A one-dimensional complex A₅B with contact forces

The real line holds five bosons A of mass 1 and charge −1 and one particle B of mass 5 and charge 4. H = Σpᵢ²/2mᵢ + Σgᵢⱼδ(xᵢ − xⱼ) over 15 pairs (ħ = 1), with the charges' products g(AA) = 1 and g(AB) = −4. Is A₅B stable, and where is the bottom E of its spectrum?

Decimal bounds, including those on the margin of stability, are rounded outwards (lower ones down, upper ones up). Percentages come from the printed bounds.

A pair of reduced mass μ has the cusp exp(−κ|x|), with κ = −μg: κ(AA) = −1 × 1/2 = −1/2 and κ(AB) = 4 × 5/6 = 10/3. So AB is bound at −½ × 10/3 × 4 = −20/3.

Hall–Post: the internal kinetic energy is the sum of the pairs' relative ones with weights (mᵢ + mⱼ)/10, and each weight divides that pair's energy. Dropping the AA repulsion leaves E ≥ −5 × (20/3)/(3/5) = −500/9 ≥ −55.5556.

Barta: E is at least the least Hψ/ψ of any positive ψ. The product ψ of the 15 cusps cancels every δ, and decays in each gap at the rate a = Σκ of the pairs spanning it. With vᵢ = −∂ᵢ ln ψ/mᵢ, the three orderings up to reflection have
ordering | a | v | Hψ/ψ = −Σ½mv² | probability
AAAAAB | 4/3, 11/3, 7, 34/3, 50/3 | −4/3, −7/3, −10/3, −13/3, −16/3, 10/3 | −8/9 − 49/18 − 50/9 − 169/18 − 128/9 − 250/9 = −545/9 | 22/1147
AAAABA | 4/3, 11/3, 7, 34/3, 4/3 | −4/3, −7/3, −10/3, −13/3, 2, 4/3 | −8/9 − 49/18 − 50/9 − 169/18 − 10 − 8/9 = −265/9 | 275/1147
AAABAA | 4/3, 11/3, 7, 11/3, 4/3 | −4/3, −7/3, −10/3, 2/3, 7/3, 4/3 | −8/9 − 49/18 − 50/9 − 10/9 − 49/18 − 8/9 = −125/9 | 850/1147
The least value, in AAAAAB, proves E ≥ −545/9 ≥ −60.5556. The probabilities go as 1/Πa, and averaging gives E ≤ −685/37 ≤ −18.5135.

The v need not be a gradient. Squaring ∂ᵢ + mᵢvᵢ proves E ≥ −max Σ½mv² whenever the separation speeds of two neighbours, before and after their exchange, add up to at least −2g: −2 for AA and 8 for AB. The optimum rounds to this, with v reversed and negated in mirror images.
ordering | v | Σ½mv²
AAAAAB | 0, −0.79, −1.79, −2.79, −3.79, 1.83 | 21.36045
AAAABA | −0.72, −1.72, −2.72, −3.72, 1.09, 3.47 | 21.3475
AAABAA | −1.64, −2.64, −3.64, 0.36, 3.55, 2.55 | 21.3309
In AAABAA, for instance, AA has 2 × (−1) = −2, AB has 4 + 4 = 8 with AABAAA and BA has 3.19 + 4.81 = 8 with AAAABA. Hence E ≥ −21.36045.

For an upper bound, let the rate in a gap depend freely on the two groups that it separates: a = 1.9 for A–A₄B, 13.9 for B–A₅, 4.6 for A₂–A₃B, 10.7 for AB–A₄ and 7.6 for A₃–A₂B.
ordering | probability | v | Σ½mv² | contacts Σga
AAAAAB | 0.0395 | −1.9, −2.7, −3, −3.1, −3.2, 2.78 | 39.20 | 1.9 + 4.6 + 7.6 + 10.7 − 55.6 = −30.8
AAAABA | 0.2888 | −1.9, −2.7, −3, −3.1, 1.76, 1.9 | 24.30 | 1.9 + 4.6 + 7.6 − 42.8 − 7.6 = −36.3
AAABAA | 0.6717 | −1.9, −2.7, −3, 0.6, 2.7, 1.9 | 16.30 | 1.9 + 4.6 − 30.4 − 18.4 + 1.9 = −40.4
The unrounded entries give E ≤ −19.3217, and sums of 3, 8 and 24 such functions, which lack in–out correlation between identical particles, give −19.3578, −19.4163 and −19.4441 (1.1 s).

Against E ≤ −19.4441, relative gaps are 186% for Hall–Post, 211% for Barta and 9.8% for the unrounded v, whose bound is −21.3407 (20 ms). Dropping the AA repulsion lowers that to −34.114. Uncertified, the optimum's multipliers (and the trial state) give probability 0.514 (0.663) to AAABAA, 0.353 (0.293) to AAAABA and 0.133 (0.044) to AAAAAB, while ⟨δ⟩ is 0.85 (1.06) for AA and 2.56 (2.47) for AB.

The same bound on the fragments gives thresholds of at least −19.0614 for A + A₄B, at least −16.0000 for A₂ + A₃B, at least −11.9371 for A₃ + A₂B, −20/3 for AB + A₄ and 0 for B + A₅. So A₅B is stable, by at least 0.3827, or about 2.0% of |E|.